Ground-state energy in 6 dimensions of matter with the Gaussian core exp(−2r²)

Identical classical particles lie in 6 dimensions at mean density 1, with the pair energy v(r) = exp(−2r²). Bound e₀, the infimum of the energy per particle e over all periodic configurations, with any cell and any number of particles in it.

Bounds are rounded outwards (lower ones down, upper ones up). Gaps come from the printed bounds.

Write v = s + w with s ≥ 0 and ŵ ≥ 0. This Gaussian has v̂(0) = (π/2)³ = 3.876, more than v(0) = 1, so take w = v and s = 0. Poisson summation gives
e = b + ½ Σ n s(r) + ½ Σ m ŵ(k),
where n is the mean number of partners at distance r, m ≥ 0 is the Bragg intensity at |k| > 0 (1 for each reciprocal vector of a lattice), and transforms use exp(−2πik·x). Both sums are nonnegative, as in Onsager's argument, so e₀ ≥ b = [ŵ(0) − w(0)]/2 ≈ (3.875785 − 1)/2, which rounds down to 1.437892.

The lowest six of 8 crystals, with the nonzero sum taken over all shells and its tail bounded:
crystal | first two r (n) | first two k (m) | ½ Σ m ŵ | e, at most
E₆* | 1.265 (54), 1.55 (72) | 1.29 (72), 1.825 (270) | 0.037667 | 1.47556
E₆ | 1.29 (72), 1.825 (270) | 1.265 (54), 1.55 (72) | 0.03972 | 1.47762
D₆⁺ | 1.225 (32), 1.414 (60) | 1.225 (32), 1.414 (60) | 0.04385 | 1.48175
D₆* | 1.122 (12), 1.375 (64) | 1.26 (60), 1.782 (252) | 0.04615 | 1.48405
D₆ | 1.26 (60), 1.782 (252) | 1.122 (12), 1.375 (64) | 0.05789 | 1.49579
A₆* | 1.089 (14), 1.406 (42) | 1.203 (42), 1.701 (210) | 0.065045 | 1.50294

The sums can't both be small. For any radial Schwartz function g, Σ n g(r) − Σ m ĝ(k) = ĝ(0) − g(0), so g ≤ s and ĝ ≥ −ŵ give Cohn and Kumar's bound e₀ ≥ b + [ĝ(0) − g(0)]/2. One shell, the same in r and k, satisfies this identity for every cubic in x = πr² times e⁻ˣ if 2x² − 15x + 20 = 0 and n = m = eˣ/((2/3)x − 1). The larger root is x = 5.766, so r = 1.3547 and n = 112.2. A cubic can thus gain at most (112.2/2)(0 + 0.0004520), which rounds up to 0.0254. With x = πr² and y = πk², the transform takes x, x², x³ times e⁻ˣ to 3 − y, 12 − 8y + y², 60 − 60y + 15y² − y³ times e⁻ʸ. So
g = (−0.155 − 0.0337x + 0.0262x² − 0.00273x³) e⁻ˣ has
ĝ = (−0.1055 − 0.0121y − 0.01475y² + 0.00273y³) e⁻ʸ.
Interval arithmetic proves both inequalities for this pair, which gains 0.02475: e₀ ≥ 1.462.

Optimized polynomials, verified in the same way. Gaps are relative to the correlation energy, 0.4623, by which the upper bound undercuts the 1.9379 of uncorrelated particles. The shells (uncertified) are the first with a weight over 0.001 in the relaxed optimum, the cheapest n, m ≥ 0 that obey Poisson's formula to that degree. No configuration need have them.
degree | r (n) | k (m) | lower bound | gap | seconds
3 | 1.355 (112) | 1.355 (112) | 1.4632 | 2.7% | 0.04
7 | 1.321 (89), 2 (670) | 1.321 (89), 2 (670) | 1.46928 | 1.4% | 0.06
11 | 1.316 (86.1), 1.957 (518) | 1.317 (86.1), 1.957 (518) | 1.47013 | 1.2% | 0.08
19 | 1.315 (85.3), 1.943 (470) | 1.315 (85.3), 1.943 (470) | 1.47036 | 1.1% | 0.1
31 | 1.315 (85.3), 1.942 (467) | 1.315 (85.3), 1.942 (467) | 1.47037 | 1.1% | 0.2
So 1.47037 ≤ e₀ ≤ 1.47556.

On the E₆* crystal, the slack n (s − g)/2 or m (ŵ + ĝ)/2 of the last g is shared as 16.1% at r = 1.265, 50.4% at r = 1.55, 1.6% at r = 2.001, 10.0% at k = 1.29, 15.7% at k = 1.825, 3.2% at k = 2.235 and 3.0% farther out.